Closed-walk bounds for the Γ-matrix Kitaev model on a four-coordinated tetragonal net, K = (2, 1)

Spins 3/2, each with five anticommuting Hermitian matrices Γ that square to 1, sit on an infinite four-coordinated tetragonal net. Its 3D cell has eight sites (A1 to A8), and A4(0,1,1) is A4 shifted by (0,1,1) cells. Each cell's 16 bonds form two symmetry classes:
class 1, K₁ = 2: A1–A4(0,1,1), A1–A5, A2–A3, A2–A8(−1,0,2), A3–A7(−1,0,1), A4–A6, A5–A6(0,1,0), A7–A8 (making chains)
class 2, K₂ = 1: A1–A2, A1–A2(0,0,−1), A3–A4, A3–A4(0,0,1), A5–A8, A5–A8(0,0,1), A6–A7, A6–A7(0,0,1) (making chains)
A site uses a different Γ for each of its bonds in H = Σ K ΓᵢΓⱼ. Bound the ground-state energy per site, e, without assuming a flux sector.

Bounds are rounded outwards (lower ones down, upper ones up). Gaps come from the printed bounds.

Kitaev's mapping turns H into free Majorana fermions with conserved bond signs uᵢⱼ = −uⱼᵢ = ±1. For the best signs, e = −⟨|ε|⟩/2, averaged over the eigenvalues ε of Mᵢⱼ = iKuᵢⱼ. Row sums show |ε| ≤ 6. The moments μₙ = ⟨εⁿ⟩ count closed walks, and odd loops cancel against their reverses. Let w₁, w₂, w₃, w₄, w₅ be the mean product of iu around these loops, from −1 (π flux) to 1:
w₁: A1–A5–A6(0,1,0)–A4(0,1,0)–A3(0,1,0)–A4(0,1,1), eight hexagons a cell
w₂: A1–A2–A3–A4–A3(0,0,−1)–A2(0,0,−1), eight hexagons a cell
w₃: A1–A2–A3–A4–A6–A7–A8–A5, eight octagons a cell
w₄: A1–A2–A3–A7(−1,0,1)–A6(−1,0,0)–A7(−1,0,0)–A3(0,0,−1)–A2(0,0,−1), eight octagons a cell
w₅: A1–A5–A8–A7–A6–A4–A3(0,0,−1)–A2(0,0,−1), four octagons a cell
With ΣK² = 10 at A1,
  μ₂ = 10
  μ₄ = 166
  μ₆ = 3220 + 192w₁ + 48w₂
  μ₈ = 67654 + 10752w₁ + 3072w₂ + 256w₃ + 256w₄ + 128w₅
  μ₁₀ = 1493500 + 421440w₁ + 132960w₂ + 19200w₃ + 19200w₄ + 9600w₅ + 20560v
where −1 ≤ v ≤ 1 averages the 184 further loops a cell that 10 steps can trace.

Cauchy–Schwarz gives e ≥ −√μ₂/2 ≥ −1.5812. An even polynomial that touches t = |ε| from above at 2 and 5 uses more:
  5900 + 2211t² − 68t⁴ + t⁶ − 6860t = (t − 2)²(t − 5)²(59 + 14t + t²) ≥ 0.
Averaging gives 6860⟨|ε|⟩ ≤ 19942 + 192w₁ + 48w₂, which is at most 20182, at w₁ = 1 and w₂ = 1. So e ≥ −10091/6860 > −1.4710.

For a trial sector, take u = 1 along each bond as listed, but −1 on A4–A6, A1–A2(0,0,−1), A3–A4, A5–A8 and A6–A7(0,0,1), repeated in every cell. Then w₁ = 1, w₂ = 1, w₃ = −1, w₄ = 1 and w₅ = −1, and this sector has μ₄ = 166 and μ₆ = 3460. Hölder's inequality gives e ≤ −√(μ₂³/μ₄)/2 ≤ −1.2272, and polynomials under |ε| of degree 8, 12 and 32 give −1.3660, −1.4021 and −1.4318. An uncertified band sum is −1.4349.

Any even polynomial above |ε| on [0, 6] bounds e from below once every loop is given its worst flux. A linear program picks one of each degree, and Sturm's theorem checks it. The last two columns describe the uncertified optimum, and like the gap they use the loop relations.
degree | loop types | e ≥ | with loop relations | relative gap to −1.4318 | touches at t | w₁, w₂, w₃, w₄
2 | 0 | −1.5812 | −1.5812 | 10% | 3.2 | –
4 | 0 | −1.5112 | −1.5112 | 5.5% | 2.7, 6.0 | –
6 | 2 | −1.4683 | −1.4683 | 2.5% | 2.2, 4.7 | 1, 1
8 | 5 | −1.4597 | −1.4583 | 1.9% | 2.0, 4.4, 6.0 | 1, 1, −1, 1
10 | 20 | −1.4522 | −1.4469 | 1.1% | 1.6, 3.6, 5.2 | 1, 1, −0.4, 1
12 | 77 | −1.4522 | −1.4441 | 0.86% | 1.5, 3.3, 5.0, 6.0 | 1, 1, −1, 1
14 | 435 | −1.4522 | −1.4404 | 0.60% | 1.3, 2.9, 4.3, 5.3 | 1, 1, −1, 1
Two loops of type 1 merge into one of type 4, whose sign is their product. That relation requires 2w₁ − w₄ ≤ 1. Without the relations, the optimum at degree 8 has w₁ = 1 and w₄ = −1, which makes the left side 3.

The best lower bound is the table's entry for degree 14 with loop relations, from a separate polynomial that isn't printed. So −1.4404 ≤ e ≤ −1.4318. At degree 14 with the loop relations, w₁ ≤ 0.48 would force e ≥ −1.4316, so over 74% of those hexagons have zero flux; and w₂ ≤ 0.1 would force e ≥ −1.4316, so over 55% of those hexagons have zero flux. The 0.0086 between the bounds is too wide for this energy argument to fix the sign of w₃. Only w₁, w₂ and w₃ were tested in this way.